A copper complex with 6 nuclei, in a field

An electron spin 1/2 has H = 50 Sᶻ + Σ A S·I (model values, MHz) with 1 × ⁶³Cu (I = 3/2, A = 15), 4 × ³¹P (I = 1/2, A = 6) and 1 × ³⁵Cl (I = 3/2, A = −10). Bound the lowest energy E at M = Sᶻ + Σ Iᶻ = −7/2, 1/2 and 5/2.

Bounds are rounded outwards (lower ones down, upper ones up), and the pieces' minima and the coefficients in Hψ/ψ are rounded down. Gains and percentages come from the printed bounds.

A star of bonds has no sign problem, so by Perron–Frobenius each group's total spin K is maximal in the lowest state, K = (3/2, 2, 3/2). Give each a piece A S·K + βSᶻ − μm, with m = Sᶻ + Kᶻ. These sum to H − μM if Σβ = 50 + 2μ, and then E ≥ μM + the sum of their minima. Their lower Breit–Rabi levels are −A/4 − μm − ½√(A²(K+½)² + 2Aβm + β²), or AK/2 ± β/2 − μm in the stretched states m = ±(K+½). With μ = 0, β = (36, 14, 0) gives E ≥ −32.369 − 14.472 − 7.500 = −54.341 at every M.

Barta's bound is E ≥ min Hψ/ψ for any ψ > 0, with the off-diagonal elements made negative. View a group as 2K qubits with n up, and take ψ = Π zⁿ. To the diagonal energy, flip-flops add −Σ|A|z(2K − n)/2 with the electron up, and −Σ|A|n/(2z) with it down.

M = −7/2. The basis state Sᶻ = −1/2, Kᶻ = (1/2, −2, −3/2) gives E ≤ −(50 + 15×1/2 − 6×2 + 10×3/2)/2 = −30.25. With μ = −6.8 the minima are:
  A = 15, β = 37.1, at m = 0: −3.75 − ½√(30² + 37.1²) ≥ −27.606
  A = 6, β = 14.7, at m = −5/2 (stretched): 6 − 7.35 − 17 ≥ −18.350
  A = −10, β = −15.4, at m = −2 (stretched): −7.5 + 7.7 − 13.6 ≥ −13.400
So E ≥ −27.606 − 18.350 − 13.400 + 23.8 = −35.556. With z = (1.84, 0.35, 0.302), Hψ/ψ is at least:
  electron up, Σn = 1: −34.88 + 21.3n₁ + 4.05n₂ − 3.49n₃, least at (0, 0, 1): −38.37
  electron down, Σn = 2: −15.25 − 11.577n₁ − 11.572n₂ − 11.557n₃, least at (2, 0, 0): −38.404
So E ≥ −38.404 by Barta. Diagonalizing 9 states certifies [−35.1734, −35.1733], with ⟨Kᶻ⟩ ≈ (0.25, −1.89, −1.45).

M = 1/2. The basis state Sᶻ = −1/2, Kᶻ = (3/2, 1, −3/2) gives E ≤ −(50 + 15×3/2 + 6×1 + 10×3/2)/2 = −46.75. With μ = −2.5 the minima are:
  A = 15, β = 30, at m = 1: −3.75 + 2.5 − ½√(30² + 900 + 30²) ≥ −27.231
  A = 6, β = 22.5, at m = 1/2: −1.5 + 1.25 − ½√(15² + 135 + 22.5²) ≥ −14.967
  A = −10, β = −7.5, at m = −2 (stretched): −7.5 + 3.75 − 5 ≥ −8.750
So E ≥ −27.231 − 14.967 − 8.750 − 1.25 = −52.198. With z = (2.2, 2.7, 1), Hψ/ψ is at least:
  electron up, Σn = 5: −81.65 + 24n₁ + 11.1n₂, least at (0, 2, 3): −59.45
  electron down, Σn = 6: −15.25 − 10.91n₁ − 4.112n₂, least at (3, 3, 0): −60.316
So E ≥ −60.316 by Barta. Diagonalizing 27 states certifies [−49.698, −49.697], with ⟨Kᶻ⟩ ≈ (1.40, 1.03, −1.46).

M = 5/2. The basis state Sᶻ = −1/2, Kᶻ = (3/2, 2, −1/2) gives E ≤ −(50 + 15×3/2 + 6×2 + 10×1/2)/2 = −44.75. With μ = 3.2 the minima are:
  A = 15, β = 26, at m = 1: −3.75 − 3.2 − ½√(30² + 780 + 26²) ≥ −31.220
  A = 6, β = 10, at m = 3/2: −1.5 − 4.8 − ½√(15² + 180 + 10²) ≥ −17.537
  A = −10, β = 20.4, at m = −1: 2.5 + 3.2 − ½√(20² + 408 + 20.4²) ≥ −11.794
So E ≥ −31.220 − 17.537 − 11.794 + 8 = −52.551. With z = (2.96, 8.91, 6.94), Hψ/ψ is at least:
  electron up, Σn = 7: −262.37 + 29.7n₁ + 29.73n₂ + 29.7n₃, least at (3, 1, 3): −54.44
  electron down, Σn = 8: −15.25 − 10.034n₁ − 3.337n₂ + 4.279n₃, least at (3, 4, 1): −54.421
So E ≥ −54.44 by Barta. Diagonalizing 16 states certifies [−48.1919, −48.1918], with ⟨Kᶻ⟩ ≈ (1.45, 1.98, −0.47).

Each bound's distance from the upper end of E's enclosure, relative to that end's gain below the basis state. The last two bounds optimize a log ψ that is quadratic in the n's:
M | gain | pieces | Barta | quadratic, lower | quadratic, upper
−7/2 | 4.9233 | 7.8% | 66% | −35.1734 (<0.01%) | −35.1733 (<0.01%)
1/2 | 2.947 | 85% | 360% | −50.28 (20%) | −49.687 (0.34%)
5/2 | 3.4418 | 127% | 182% | −48.67 (14%) | −48.1873 (0.13%)